Frustration among twelve commuting Pauli strings on five qubits

Each site has a spin ½ with Pauli matrices X, Y, Z, and a string is a product of these. Using the relations among its commuting terms, find the lowest eigenvalue E₀ of
  (a) H = −3X₁X₂X₃ + Z₁Z₂Z₅ + 2X₁Z₄X₅ − 2Y₂Y₃X₅ − 3X₂Y₄Y₅ + 2X₃X₄Z₅ + 3Z₁Z₂X₃X₄ + 3Z₁Y₂Y₄X₅ − 3Y₁Z₂Z₄Y₅ − Z₁Z₃Z₄Z₅ + X₁X₃Y₄Y₅ − 2Y₂Z₃X₄Y₅
  (b) H = 2X₁Z₂Z₃ + Z₁X₃Y₄ − 2Y₁Y₃Y₅ − Y₂Y₃Z₄ − X₂X₃X₅ + Z₂Y₄Y₅ + 2Z₃X₄Z₅ − 2Y₁Z₂Y₃Y₄ − Z₁Y₂Z₃X₄ − X₁Y₂Y₃X₅ − Y₁X₂Z₃Z₅ − Z₁X₂Y₄X₅
  (c) H = −4X₁X₂Z₃ + 5Z₁Z₂X₅ − 3Z₁X₃Y₄ − 4Y₁Y₃Y₅ − 4X₁Z₄Z₅ − 4Y₂X₃Z₅ + 3X₂Y₄Y₅ − 5X₁Y₂X₃Z₄ − 3Z₁X₂X₃Y₅ + 4X₁Z₃Y₄Y₅ − 3Z₂X₃Y₄X₅ − 3Z₁Y₂Z₃Z₄Y₅
  (d) H = −X₁Z₂Z₃ − Y₁Y₂Z₄ − Z₁X₂Y₅ + Y₁Y₃X₅ − X₁Y₄Z₅ − X₂Y₃Y₄ − Z₁X₂Z₃Z₄ + Y₁Y₂Z₃Y₅ + Z₁Z₂X₃X₅ + Y₁X₂Y₄X₅ + Z₁Y₃Y₄Y₅ + Z₂Z₃Y₄Z₅

(a) Give each string the sign that H favours: g₁ = X₁X₂X₃, g₂ = −Z₁Z₂Z₅, g₃ = −X₁Z₄X₅, g₄ = Y₂Y₃X₅, g₅ = X₂Y₄Y₅, g₆ = −X₃X₄Z₅, g₇ = −Z₁Z₂X₃X₄, g₈ = −Z₁Y₂Y₄X₅, g₉ = Y₁Z₂Z₄Y₅, g₁₀ = Z₁Z₃Z₄Z₅, g₁₁ = −X₁X₃Y₄Y₅, g₁₂ = Y₂Z₃X₄Y₅. With the projectors uₖ = (1 − gₖ)/2,
  H = −26 + 6u₁ + 2u₂ + 4u₃ + 4u₄ + 6u₅ + 4u₆ + 6u₇ + 6u₈ + 6u₉ + 2u₁₀ + 2u₁₁ + 4u₁₂.

Where a product is −1, at least one factor is −1. Among the frustrated products are
  g₁g₅g₁₁ = (X₁X₃Y₄Y₅)(−X₁X₃Y₄Y₅) = −1, so u₁ + u₅ + u₁₁ ≥ 1
  g₂g₆g₇ = (Z₁Z₂X₃X₄)(−Z₁Z₂X₃X₄) = −1, so u₂ + u₆ + u₇ ≥ 1
  g₈g₁₀g₁₂ = (−Y₂Z₃X₄Y₅)(Y₂Z₃X₄Y₅) = −1, so u₈ + u₁₀ + u₁₂ ≥ 1
  g₁g₃g₇g₈ = (−X₂X₃Z₄X₅)(−Z₁Z₂X₃X₄)(−Z₁Y₂Y₄X₅) = (Z₁Y₂Y₄X₅)(−Z₁Y₂Y₄X₅) = −1, so u₁ + u₃ + u₇ + u₈ ≥ 1
With weights 2, 2, 2 and 4 they add up to 6u₁ + 2u₂ + 4u₃ + 2u₅ + 2u₆ + 6u₇ + 6u₈ + 2u₁₀ + 2u₁₁ + 2u₁₂ ≥ 10. No coefficient exceeds H's, so E₀ ≥ −26 + 10 = −16.

The strings g₁, g₂, g₃, g₄ and g₅ are independent, so some state has g₁ = g₃ = g₄ = g₅ = 1, g₂ = −1. In it
  g₆ = g₁g₃g₅ = 1
  g₇ = −g₁g₂g₃g₅ = 1
  g₈ = g₂g₅ = −1
  g₉ = −g₂g₃ = 1
  g₁₀ = −g₁g₂g₃g₄ = 1
  g₁₁ = −g₁g₅ = −1
  g₁₂ = g₁g₃g₄g₅ = 1
It pays for g₂, g₈ and g₁₁, and has energy −26 + 2 + 6 + 2 = −16. The bounds meet, so E₀ = −16.

(b) Let g₁ = −X₁Z₂Z₃, g₂ = −Z₁X₃Y₄, g₃ = Y₁Y₃Y₅, g₄ = Y₂Y₃Z₄, g₅ = X₂X₃X₅, g₆ = −Z₂Y₄Y₅, g₇ = −Z₃X₄Z₅, g₈ = Y₁Z₂Y₃Y₄, g₉ = Z₁Y₂Z₃X₄, g₁₀ = X₁Y₂Y₃X₅, g₁₁ = Y₁X₂Z₃Z₅, g₁₂ = Z₁X₂Y₄X₅. Then
  H = −16 + 4u₁ + 2u₂ + 4u₃ + 2u₄ + 2u₅ + 2u₆ + 4u₇ + 4u₈ + 2u₉ + 2u₁₀ + 2u₁₁ + 2u₁₂.

Among the frustrated products are
  g₃g₅g₁₁ = (−Y₁X₂Z₃Z₅)(Y₁X₂Z₃Z₅) = −1, so u₃ + u₅ + u₁₁ ≥ 1
  g₃g₆g₈ = (−Y₁Z₂Y₃Y₄)(Y₁Z₂Y₃Y₄) = −1, so u₃ + u₆ + u₈ ≥ 1
  g₈g₁₀g₁₂ = (−Z₁X₂Y₄X₅)(Z₁X₂Y₄X₅) = −1, so u₈ + u₁₀ + u₁₂ ≥ 1
With weights 2, 2 and 2 they add up to 4u₃ + 2u₅ + 2u₆ + 4u₈ + 2u₁₀ + 2u₁₁ + 2u₁₂ ≥ 6, so E₀ ≥ −16 + 6 = −10.

The strings g₁, g₂, g₃, g₄ and g₅ are independent, so some state has g₁ = g₂ = g₃ = g₄ = g₅ = 1. In it
  g₆ = −g₁g₂g₃ = −1
  g₇ = g₁g₂g₃g₄g₅ = 1
  g₈ = g₁g₂ = 1
  g₉ = g₂g₄ = 1
  g₁₀ = g₁g₅ = 1
  g₁₁ = −g₃g₅ = −1
  g₁₂ = −g₂g₅ = −1
It pays for g₆, g₁₁ and g₁₂, and has energy −16 + 2 + 2 + 2 = −10. The bounds meet, so E₀ = −10.

(c) Let g₁ = X₁X₂Z₃, g₂ = −Z₁Z₂X₅, g₃ = Z₁X₃Y₄, g₄ = Y₁Y₃Y₅, g₅ = X₁Z₄Z₅, g₆ = Y₂X₃Z₅, g₇ = −X₂Y₄Y₅, g₈ = X₁Y₂X₃Z₄, g₉ = Z₁X₂X₃Y₅, g₁₀ = −X₁Z₃Y₄Y₅, g₁₁ = Z₂X₃Y₄X₅, g₁₂ = Z₁Y₂Z₃Z₄Y₅. Then
  H = −45 + 8u₁ + 10u₂ + 6u₃ + 8u₄ + 8u₅ + 8u₆ + 6u₇ + 10u₈ + 6u₉ + 8u₁₀ + 6u₁₁ + 6u₁₂.

Among the frustrated products are
  g₂g₃g₁₁ = (−Z₂X₃Y₄X₅)(Z₂X₃Y₄X₅) = −1, so u₂ + u₃ + u₁₁ ≥ 1
  g₃g₄g₁₀ = (X₁Z₃Y₄Y₅)(−X₁Z₃Y₄Y₅) = −1, so u₃ + u₄ + u₁₀ ≥ 1
  g₄g₈g₁₂ = (−Z₁Y₂Z₃Z₄Y₅)(Z₁Y₂Z₃Z₄Y₅) = −1, so u₄ + u₈ + u₁₂ ≥ 1
With weights 4, 2 and 6 they add up to 4u₂ + 6u₃ + 8u₄ + 6u₈ + 2u₁₀ + 4u₁₁ + 6u₁₂ ≥ 12, so E₀ ≥ −45 + 12 = −33.

The strings g₁, g₂, g₃, g₄ and g₅ are independent, so some state has g₁ = g₂ = g₄ = g₅ = 1, g₃ = −1. In it
  g₆ = g₁g₂g₄ = 1
  g₇ = −g₁g₃g₄ = 1
  g₈ = g₁g₂g₄g₅ = 1
  g₉ = g₁g₄ = 1
  g₁₀ = −g₃g₄ = 1
  g₁₁ = −g₂g₃ = 1
  g₁₂ = −g₁g₂g₅ = −1
It pays for g₃ and g₁₂, and has energy −45 + 6 + 6 = −33. The bounds meet, so E₀ = −33.

(d) Let g₁ = X₁Z₂Z₃, g₂ = Y₁Y₂Z₄, g₃ = Z₁X₂Y₅, g₄ = −Y₁Y₃X₅, g₅ = X₁Y₄Z₅, g₆ = X₂Y₃Y₄, g₇ = Z₁X₂Z₃Z₄, g₈ = −Y₁Y₂Z₃Y₅, g₉ = −Z₁Z₂X₃X₅, g₁₀ = −Y₁X₂Y₄X₅, g₁₁ = −Z₁Y₃Y₄Y₅, g₁₂ = −Z₂Z₃Y₄Z₅. Then
  H = −12 + 2u₁ + 2u₂ + 2u₃ + 2u₄ + 2u₅ + 2u₆ + 2u₇ + 2u₈ + 2u₉ + 2u₁₀ + 2u₁₁ + 2u₁₂.

Among the frustrated products are
  g₁g₃g₈ = (Y₁Y₂Z₃Y₅)(−Y₁Y₂Z₃Y₅) = −1, so u₁ + u₃ + u₈ ≥ 1
  g₄g₅g₁₁ = (Z₁Y₃Y₄Y₅)(−Z₁Y₃Y₄Y₅) = −1, so u₄ + u₅ + u₁₁ ≥ 1
With weights 2 and 2 they add up to 2u₁ + 2u₃ + 2u₄ + 2u₅ + 2u₈ + 2u₁₁ ≥ 4, so E₀ ≥ −12 + 4 = −8.

The strings g₁, g₂, g₃, g₄ and g₅ are independent, so some state has g₁ = g₂ = g₄ = 1, g₃ = g₅ = −1. In it
  g₆ = g₃g₄g₅ = 1
  g₇ = g₁g₂ = 1
  g₈ = −g₁g₃ = 1
  g₉ = g₁g₄ = 1
  g₁₀ = g₃g₅ = 1
  g₁₁ = −g₄g₅ = 1
  g₁₂ = −g₁g₅ = 1
It pays for g₃ and g₅, and has energy −12 + 2 + 2 = −8. The bounds meet, so E₀ = −8.